Testing a trial state with one node for a well between two plateaus

(a) A particle on the line has H = −d²/dx² + V with V = 8 tanh⁴x − (1/2) tanh³x (ħ²/2m = 1). E₀ < E₁ < … are its levels. Put t = tanh x ∈ (−1, 1), so that t′ = 1 − t² and V = 8t⁴ − t³/2, which tends to 17/2 on the left and 15/2 on the right. The state ψ = (1/3 + t)φ with φ = sech²x has as many nodes as the eigenfunction of E₁, and mean energy C. Prove or refute the claim E₁ ≤ C.
(b) A particle on the line has H = −d²/dx² + V with V = 8 tanh⁴x − tanh³x (ħ²/2m = 1). Put t = tanh x ∈ (−1, 1), so that t′ = 1 − t² and V = 8t⁴ − t³, which tends to 9 on the left and 7 on the right. The rest is as in (a).
(c) A particle on the line has H = −d²/dx² + V with V = 8 tanh⁴x − 4 tanh³x (ħ²/2m = 1). Put t = tanh x ∈ (−1, 1), so that t′ = 1 − t² and V = 8t⁴ − 4t³, which tends to 12 on the left and 4 on the right. The state ψ = (1/8 + t)φ with φ = e^(x/2) sech²x has as many nodes as the eigenfunction of E₁, and mean energy C. The rest is as in (a).

Bounds are rounded outwards (lower ones down, upper ones up), and C is rounded towards E₁. Gaps and percentages come from the rounded numbers as printed.

(a) The variational principle covers the trial state only if it is orthogonal to the exact lowest state. Here ψ′/φ = −3t² − 2t/3 + 1. Averaging over the normalized φ², (n + 4)⟨tⁿ⁺¹⟩ = n⟨tⁿ⁻¹⟩, so ⟨t⟩ = 0, ⟨t²⟩ = 1/5, ⟨t³⟩ = 0, ⟨t⁴⟩ = 3/35, ⟨t⁵⟩ = 0 and ⟨t⁶⟩ = 1/21. Then
  norm = ⟨t² + 2t/3 + 1/9⟩ = 1/5 + 1/9 = 14/45
  kinetic = ⟨9t⁴ + 4t³ − 50t²/9 − 4t/3 + 1⟩ = 27/35 − 10/9 + 1 = 208/315
  potential = ⟨8t⁶ + 29t⁵/6 + 5t⁴/9 − t³/18⟩ = 8/21 + 1/21 = 3/7
so C = (208/315 + 3/7)/(14/45) = 7/2 = 3.5.

The Rosen–Morse potential V₀ = 35t²/4 − t/4 has levels eₙ = 35/4 − (5/2 − n)² − (1/64)/(5/2 − n)² while 5/2 − n > √2/4, and a continuum from 17/2. Since
  V − V₀ + 97/40 = 8t⁴ − t³/2 − 35t²/4 + t/4 + 97/40 = 8(t² − t/32 − 11/20)² + (1/32)(t − 2/5)² + 7t²/640 ≥ 0
min–max gives E₁ ≥ 935/144 − 97/40 = 2929/720. That exceeds C, so the claim is false.

A second Ritz value is always an upper bound. Take φ = (sech x)^(3/2) and the orthogonal χ = tφ. Matrix elements are taken as (g, Hh) = ∫(g′h′ + Vgh). Averaging over the normalized φ², (n + 3)⟨tⁿ⁺¹⟩ = n⟨tⁿ⁻¹⟩, so ⟨t⟩ = 0, ⟨t²⟩ = 1/4, ⟨t³⟩ = 0, ⟨t⁴⟩ = 1/8, ⟨t⁵⟩ = 0 and ⟨t⁶⟩ = 5/64. Then
  (φ, Hφ) = ⟨8t⁴ − t³/2 + 9t²/4⟩ = 1 + 9/16 = 25/16
  (φ, Hχ) = ⟨8t⁵ − t⁴/2 + 15t³/4 − 3t/2⟩ = −1/16
  (χ, Hχ) = ⟨8t⁶ − t⁵/2 + 25t⁴/4 − 5t² + 1⟩ = 5/8 + 25/32 − 5/4 + 1 = 37/32
  ‖χ‖² = ⟨t²⟩ = 1/4
The Ritz values solve (E − 25/16)(E − 37/8) = 1/64, so E₀ ≤ 99/32 − √((49/32)² + 1/64) = 99/32 − √2417/32 < 1.558 and E₁ ≤ 99/32 + √((49/32)² + 1/64) = 99/32 + √2417/32 < 4.631.

So 4.068 ≤ E₁ ≤ 4.631, a gap of 18% of the spacing E₁ − E₀ (3.12). Numerically (uncertified) E₁ ≈ 4.5903. On the same scale the lower bound misses it by 17%, and the upper by 1.3%.

(b) Here ψ′/φ = −3t² − 2t/3 + 1. Averaging over the normalized φ², (n + 4)⟨tⁿ⁺¹⟩ = n⟨tⁿ⁻¹⟩, so ⟨t⟩ = 0, ⟨t²⟩ = 1/5, ⟨t³⟩ = 0, ⟨t⁴⟩ = 3/35, ⟨t⁵⟩ = 0 and ⟨t⁶⟩ = 1/21. Then
  norm = ⟨t² + 2t/3 + 1/9⟩ = 1/5 + 1/9 = 14/45
  kinetic = ⟨9t⁴ + 4t³ − 50t²/9 − 4t/3 + 1⟩ = 27/35 − 10/9 + 1 = 208/315
  potential = ⟨8t⁶ + 13t⁵/3 + 2t⁴/9 − t³/9⟩ = 8/21 + 2/105 = 2/5
so C = (208/315 + 2/5)/(14/45) = 167/49 < 3.409.

The Rosen–Morse potential V₀ = 204t²/25 − 12t/25 has levels eₙ = 204/25 − (12/5 − n)² − (36/625)/(12/5 − n)² while 12/5 − n > √6/5, and a continuum from 192/25. Since
  V − V₀ + 54/25 = 8t⁴ − t³ − 204t²/25 + 12t/25 + 54/25 = (t − 3/4)²[8(t + 11/16)² + 33/800] + (7/400)(t + 3/4)² ≥ 0
min–max gives E₁ ≥ 7559/1225 − 54/25 = 4913/1225. That exceeds C, so the claim is false.

Take φ = e^(x/4) (sech x)^(3/2) and the orthogonal χ = (t − 1/6)φ. Averaging over the normalized φ², (n + 3)⟨tⁿ⁺¹⟩ = n⟨tⁿ⁻¹⟩ + (1/2)⟨tⁿ⟩, so ⟨t⟩ = 1/6, ⟨t²⟩ = 13/48, ⟨t³⟩ = 3/32, ⟨t⁴⟩ = 55/384, ⟨t⁵⟩ = 49/768 and ⟨t⁶⟩ = 383/4096. Then
  (φ, Hφ) = ⟨8t⁴ − t³ + 9t²/4 − 3t/4 + 1/16⟩ = 55/48 − 3/32 + 39/64 − 1/8 + 1/16 = 307/192
  (φ, Hχ) = ⟨8t⁵ − 7t⁴/3 + 47t³/12 − 11t²/8 − 21t/16 + 23/96⟩ = 49/96 − 385/1152 + 47/128 − 143/384 − 7/32 + 23/96 = 221/1152
  (χ, Hχ) = ⟨8t⁶ − 11t⁵/3 + 245t⁴/36 − 91t³/36 − 109t²/24 + 23t/24 + 529/576⟩ = 383/512 − 539/2304 + 13475/13824 − 91/384 − 1417/1152 + 23/144 + 529/576 = 7603/6912
  ‖χ‖² = ⟨t² − t/3 + 1/36⟩ = 13/48 − 1/18 + 1/36 = 35/144
The Ritz values solve (E − 307/192)(E − 7603/1680) = 48841/322560, so E₀ ≤ 13719/4480 − √((19667/13440)² + 48841/322560) < 1.549 and E₁ ≤ 13719/4480 + √((19667/13440)² + 48841/322560) < 4.577.

So 4.010 ≤ E₁ ≤ 4.577, a gap of 18% of the spacing E₁ − E₀ (3.09). Numerically (uncertified) E₁ ≈ 4.5506. On the same scale the lower bound misses it by 17%, and the upper by 0.85%.

(c) Here ψ′/φ = −3t² + t/4 + 17/16. Averaging over the normalized φ², (n + 4)⟨tⁿ⁺¹⟩ = n⟨tⁿ⁻¹⟩ + ⟨tⁿ⟩, so ⟨t⟩ = 1/4, ⟨t²⟩ = 1/4, ⟨t³⟩ = 1/8, ⟨t⁴⟩ = 1/8, ⟨t⁵⟩ = 5/64 and ⟨t⁶⟩ = 5/64. Then
  norm = ⟨t² + t/4 + 1/64⟩ = 1/4 + 1/16 + 1/64 = 21/64
  kinetic = ⟨9t⁴ − 3t³/2 − 101t²/16 + 17t/32 + 289/256⟩ = 9/8 − 3/16 − 101/64 + 17/128 + 289/256 = 159/256
  potential = ⟨8t⁶ − 2t⁵ − 7t⁴/8 − t³/16⟩ = 5/8 − 5/32 − 7/64 − 1/128 = 45/128
so C = (159/256 + 45/128)/(21/64) = 83/28 < 2.965.

The Rosen–Morse potential V₀ = 204t²/25 − 54t/25 has levels eₙ = 204/25 − (12/5 − n)² − (729/625)/(12/5 − n)² while 12/5 − n > 3√3/5, and a continuum from 6. Since
  V − V₀ + 12/5 = 8t⁴ − 4t³ − 204t²/25 + 54t/25 + 12/5 = (t − 7/8)²[8(t + 5/8)² + 613/66900] + (1352/16725)(t − 59/832)² ≥ 0
min–max gives E₁ ≥ 6866/1225 − 12/5 = 3926/1225. That exceeds C, so the claim is false.

Take φ = e^x·(sech x)^(3/2) and the orthogonal χ = (t − 2/3)φ. Averaging over the normalized φ², (n + 3)⟨tⁿ⁺¹⟩ = n⟨tⁿ⁻¹⟩ + 2⟨tⁿ⟩, so ⟨t⟩ = 2/3, ⟨t²⟩ = 7/12, ⟨t³⟩ = 1/2, ⟨t⁴⟩ = 11/24, ⟨t⁵⟩ = 5/12 and ⟨t⁶⟩ = 25/64. Then
  (φ, Hφ) = ⟨8t⁴ − 4t³ + 9t²/4 − 3t + 1⟩ = 11/3 − 2 + 21/16 − 2 + 1 = 95/48
  (φ, Hχ) = ⟨8t⁵ − 28t⁴/3 + 77t³/12 − 11t²/2 + 3t/2 + 1/3⟩ = 10/3 − 77/18 + 77/24 − 77/24 + 1 + 1/3 = 7/18
  (χ, Hχ) = ⟨8t⁶ − 44t⁵/3 + 545t⁴/36 − 106t³/9 + 7t²/3 + 4t/3 + 1/9⟩ = 25/8 − 55/9 + 5995/864 − 53/9 + 49/36 + 8/9 + 1/9 = 367/864
  ‖χ‖² = ⟨t² − 4t/3 + 4/9⟩ = 7/12 − 8/9 + 4/9 = 5/36
The Ritz values solve (E − 95/48)(E − 367/120) = 49/45, so E₀ ≤ 403/160 − √((259/480)² + 49/45) < 1.344 and E₁ ≤ 403/160 + √((259/480)² + 49/45) < 3.694.

So 3.204 ≤ E₁ ≤ 3.694, a gap of 20% of the spacing E₁ − E₀ (2.43). Numerically (uncertified) E₁ ≈ 3.6613. On the same scale the lower bound misses it by 19%, and the upper by 1.3%.